A biaxial molecular magnet of spin 12 in a tilted field: bounds from sums of squares

A giant spin has the anisotropy D S_z² + E′(S_x² − S_y²), with D = −1 and E′ = −0.3, so that z is its easy axis and y its hard one. The Zeeman field is (30, 0, 2.5). On the 25 states of S = 12, with [S_x, S_y] = iS_z,
H = −0.3 S_x² + 0.3 S_y² − S_z² − 30 S_x − 2.5 S_z.
Bound the lowest eigenvalue E.

Bounds are rounded outwards (lower ones down, upper ones up). Gaps and percentages come from the printed numbers, unless stated otherwise.

A coherent state along the unit vector n has ⟨S_x²⟩ = 138 n_x² + 6, so ⟨H⟩ = −41.4 n_x² + 41.4 n_y² − 138 n_z² − 360 n_x − 30 n_z − 6. At n = (√0.9711, 0, 0.17), E ≤ −410.05. At the unrounded minimum the curvatures of ⟨H⟩/S are 14.85 and 44.26, so harmonic fluctuations would lower its −410.053 by (√44.26 − √14.85)²/4, to −412.012 (uncertified). With m the projection on the unrounded best n, the states m = 11 and 10 lie 29.6 and 59.2 above m = 12, and |⟨12|H|10⟩| ≈ 10.6. Mixing m ≥ 10 gives E ≤ −411.903, m ≥ 8 gives E ≤ −412.056 and m ≥ 4 gives E ≤ −412.068.

Berezin–Lieb. H is an integral over coherent-state projectors, which resolve the identity, of a function found by S_x → 13 n_x and S_x² → 13·13.5 n_x² − 6.5. So E is at least that function's minimum on the sphere. The function is −52.65 n_x² + 52.65 n_y² − 175.5 n_z² − 390 n_x − 32.5 n_z + 6.5. Adding 252.72 (n² − 1) and completing squares, E ≥ 6.5 − 252.72 − 195²/200.07 − 16.25²/77.22 ≥ −439.70.

Real squares. Adding 1.52 times the Casimir S_x² + S_y² + S_z² = 156 gives H + 237.12 = 1.22 S_x² + 1.82 S_y² + 0.52 S_z² − 30 S_x − 2.5 S_z. Completing each square, E ≥ −237.12 − 15²/1.22 − 1.25²/0.52 ≥ −424.56. Equality would need the sharp values S_x ≈ 12.3, S_y = 0 and S_z ≈ 2.40, against ΔS_y ΔS_z ≥ |⟨S_x⟩|/2 ≈ 6.15.

Complex squares are positive too, and bring in the commutators:
A = 1.235 S_x + 0.37 iS_y − 14.52, A†A = 1.525225 S_x² + 0.1369 S_y² − 35.8644 S_x − 0.45695 S_z + 210.8304,
B = 0.535 S_z − 0.96 iS_y − 1.065, B†B = 0.9216 S_y² + 0.286225 S_z² − 0.5136 S_x − 1.13955 S_z + 1.134225.
With 1.535 times the Casimir,
H + 239.46 = 1.235 S_x² + 1.835 S_y² + 0.535 S_z² − 30 S_x − 2.5 S_z = A†A/1.235 + B†B/0.535 + r S_y² − 14.52²/1.235 − 1.065²/0.535,
where r = 1.835 − 0.37²/1.235 − 0.96²/0.535 ≈ 0.0015 > 0. So E ≥ −239.46 − 14.52²/1.235 − 1.065²/0.535 ≥ −412.30.

Diagonalization gives E ≤ −412.06810, which is about 2.02 below the best coherent state's −410.053. Gaps are shares of that 2.02. The ground state's unrounded moments give ⟨A†A/1.235⟩ ≈ 0.18, ⟨B†B/0.535⟩ ≈ 0.035 and ⟨r S_y²⟩ ≈ 0.0054. The harmonic estimate is too high by 2.8%. The best sums of squares of polynomials of degree d in the spin give these bounds, beside the (uncertified) moments of their dual solutions. Each row has its own certificate, which isn't printed, so d = 1 can beat the rounded squares above.
d | operators | E ≥ | gap | ⟨S_x²⟩ | ⟨S_y²⟩ | ⟨S_z²⟩ | ⟨S_x⟩ | ⟨S_z⟩ | time
1 | 4 | −412.28767 | 11% | 138.26 | 3.28 | 14.46 | 11.75 | 1.98 | 30 ms
2 | 9 | −412.06811 | 0.00050% | 138.61 | 3.50 | 13.89 | 11.75 | 2.00 | 80 ms
exact | – | −412.06811 | – | 138.61 | 3.50 | 13.89 | 11.75 | 2.00 | –

For other spins, with the linear terms multiplied by S/12, the energy, that scale and each method's gap are below. The row S = 12 uses the figures above, and the others unrounded ones.
S | E ≤ | scale | Berezin–Lieb | real squares | d = 1 | d = 2
3 | −26.81 | 0.421 | 1688% | 715% | 49% | ≤0.01%
6 | −104.48 | 0.949 | 1466% | 649% | 23% | ≤0.01%
12 | −412.06 | 2.02 | 1368% | 618% | 11% | 0.00050%
24 | −1636.22 | 4.15 | 1327% | 606% | 5.3% | ≤0.01%
48 | −6520.45 | 8.43 | 1306% | 599% | 2.6% | ≤0.01%